Bound states of a waveguide dead end with one lead

· · A · · · ·
· B C · D · ·
· · E · F G ·
H · I · J · ·
K L M N O P Q
↓ · R · · S ·

A to S are unit squares. The arrow continues its row or column to infinity. With hard walls, bound the eigenvalues λₙ of −∇² below the continuum.

Bounds are rounded outwards (lower ones down, upper ones up). Gaps and binding energies come from the printed numbers.

The lead is 1 wide, so the continuum's edge is π² = 9.869604. Hersch's method gives each shared border its own number p, and adds p∫ψ² over that border to the energy on one side and −p∫ψ² on the other, which changes nothing in total. Each piece then separates into intervals with these Robin coefficients at their ends (∞ at walls), and λ₁ is at least the lowest piece's level. The table gives each interval's two coefficients and its ground state, with rounded constants and coordinates measured within the piece, and adds up the exact levels, each rounded down.

piece | x ends: ground state | y ends: ground state | level ≥
A | (∞, ∞): sin(πx) | (−2, ∞): sinh(1.92(1−y)) | 9.86 − 3.67 = 6.19
B | (∞, −2): sinh(1.92x) | (∞, ∞): sin(πy) | −3.67 + 9.86 = 6.19
C | (2, ∞): sin(2.29(1−x)) | (−0.3, 2): sin(0.831(1−y) + 0.39) | 5.23 + 0.68 = 5.91
D | (∞, ∞): sin(πx) | (−2, ∞): sinh(1.92(1−y)) | 9.86 − 3.67 = 6.19
E | (∞, ∞): sin(πx) | (−1.9, 0.3): cosh(1.96(1−y) + 0.15) | 9.86 − 3.83 = 6.03
F | (∞, 2): sin(2.29x) | (−0.3, 2): sin(0.831(1−y) + 0.39) | 5.23 + 0.68 = 5.91
G | (−2, ∞): sinh(1.92(1−x)) | (∞, ∞): sin(πy) | −3.67 + 9.86 = 6.19
H | (∞, ∞): sin(πx) | (−2, ∞): sinh(1.92(1−y)) | 9.86 − 3.67 = 6.19
I | (∞, ∞): sin(πx) | (−2, 1.9): cosh(2.00(1−y) + 1.8) | 9.86 − 4.01 = 5.85
J | (∞, ∞): sin(πx) | (−1.9, 0.3): cosh(1.96(1−y) + 0.15) | 9.86 − 3.83 = 6.03
K | (∞, 0.2): sin(1.69x) | (2, 2): cos(1.72y − 0.86) | 2.85 + 2.96 = 5.81
L | (−0.2, −1.9): cosh(1.99x − 0.10) | (∞, ∞): sin(πy) | −3.96 + 9.86 = 5.90
M | (1.9, 1.9): cos(1.69x − 0.84) | (2, 2): cos(1.72y − 0.86) | 2.85 + 2.96 = 5.81
N | (−1.9, −0.4): cosh(2.01(1−x) − 0.20) | (∞, ∞): sin(πy) | −4.03 + 9.86 = 5.83
O | (0.4, 0.3): cos(0.812x − 0.46) | (∞, 1.9): sin(2.27y) | 0.65 + 5.14 = 5.79
P | (−0.3, 2): sin(0.831(1−x) + 0.39) | (2, ∞): sin(2.29(1−y)) | 0.68 + 5.23 = 5.91
Q | (−2, ∞): sinh(1.92(1−x)) | (∞, ∞): sin(πy) | −3.67 + 9.86 = 6.19
R | (∞, ∞): sin(πx) | (∞, −2): sinh(1.92y) | 9.86 − 3.67 = 6.19
S | (∞, ∞): sin(πx) | (∞, −2): sinh(1.92y) | 9.86 − 3.67 = 6.19

The lead at K, with p = −2, has π² − 2² ≥ 5.86. So λ₁ ≥ 5.79.

Cutting off a lead 1.5 widths down with a Robin wall of coefficient κ leaves a tail that costs at least its threshold minus κ². So λₙ is at least the smaller of that and the cut region's n-th level, which finite elements bound by Lehmann–Goerisch. The same functions, with tails that decay at the rate κ, give upper bounds. Binding is the edge minus the upper bound.

n | κ | lower | upper | binding/edge | gap/binding
1 | 1.836 | 6.49720 | 6.49772 | 34.2% | 0.015%
2 | 1.608 | 7.28035 | 7.28086 | 26.2% | 0.020%
3 | 1.337 | 8.08057 | 8.08082 | 18.1% | 0.014%
4 | 1.326 | 8.10918 | 8.10944 | 17.8% | 0.015%
5 | 1.309 | 8.15465 | 8.15492 | 17.4% | 0.016%
6 | 0.6155 | 9.49030 | 9.49053 | 3.84% | 0.061%

Neumann cuts at the arrows' tails leave level 7 at or above 11.33, so exactly six levels lie below the edge. The maps give the trial probabilities in percent (uncertified), with the sign of ψ, or ± where both signs matter.

n = 1, with under 1% in the lead:
 ·  · <1  ·  ·  ·  ·
 · <1 <1  · <1  ·  ·
 ·  · <1  · <1 <1  ·
<1  ·  8  · <1  ·  ·
 1  9 64  9  2 <1 <1
 ·  ·  7  ·  · <1  ·

n = 2, with under 1% in the lead:
  ·   ·  <1   ·   ·   ·   ·
  ·  <1  <1   ·  <1   ·   ·
  ·   ·  <1   ·  +4  +1   ·
 <1   ·  <1   · +10   ·   ·
 <1  −1  −2  +3 +37 +34  +3
  ·   ·  <1   ·   ·  +5   ·

n = 3, with 8% in the lead:
  ·   ·  −3   ·   ·   ·   ·
  ·  −5 −22   ·  <1   ·   ·
  ·   ·  −5   ·  <1  <1   ·
 +5   ·  −1   ·  <1   ·   ·
+40  +9  −1  −1  <1  <1  <1
  ·   ·  <1   ·   ·  <1   ·

n = 4, with 4% in the lead:
  ·   ·  +6   ·   ·   ·   ·
  ·  +9 +43   ·  <1   ·   ·
  ·   ·  +8   ·  <1  <1   ·
 +3   ·  <1   ·  <1   ·   ·
+21  +4  −2  <1  <1  <1  <1
  ·   ·  <1   ·   ·  <1   ·

n = 5, with under 1% in the lead:
  ·   ·  <1   ·   ·   ·   ·
  ·  <1  <1   ·  +8   ·   ·
  ·   ·  <1   · +59 +13   ·
 <1   ·  <1   ·  +9   ·   ·
 <1  <1  <1  <1  −1  −7  −1
  ·   ·  <1   ·   ·  −2   ·

n = 6, with under 1% in the lead:
  ·   ·  <1   ·   ·   ·   ·
  ·  <1  <1   ·  +1   ·   ·
  ·   ·  <1   ·  +4  +1   ·
 <1   ·  <1   ·  −9   ·   ·
 <1  <1  +1 −10 −28 +29  +8
  ·   ·  <1   ·   ·  +9   ·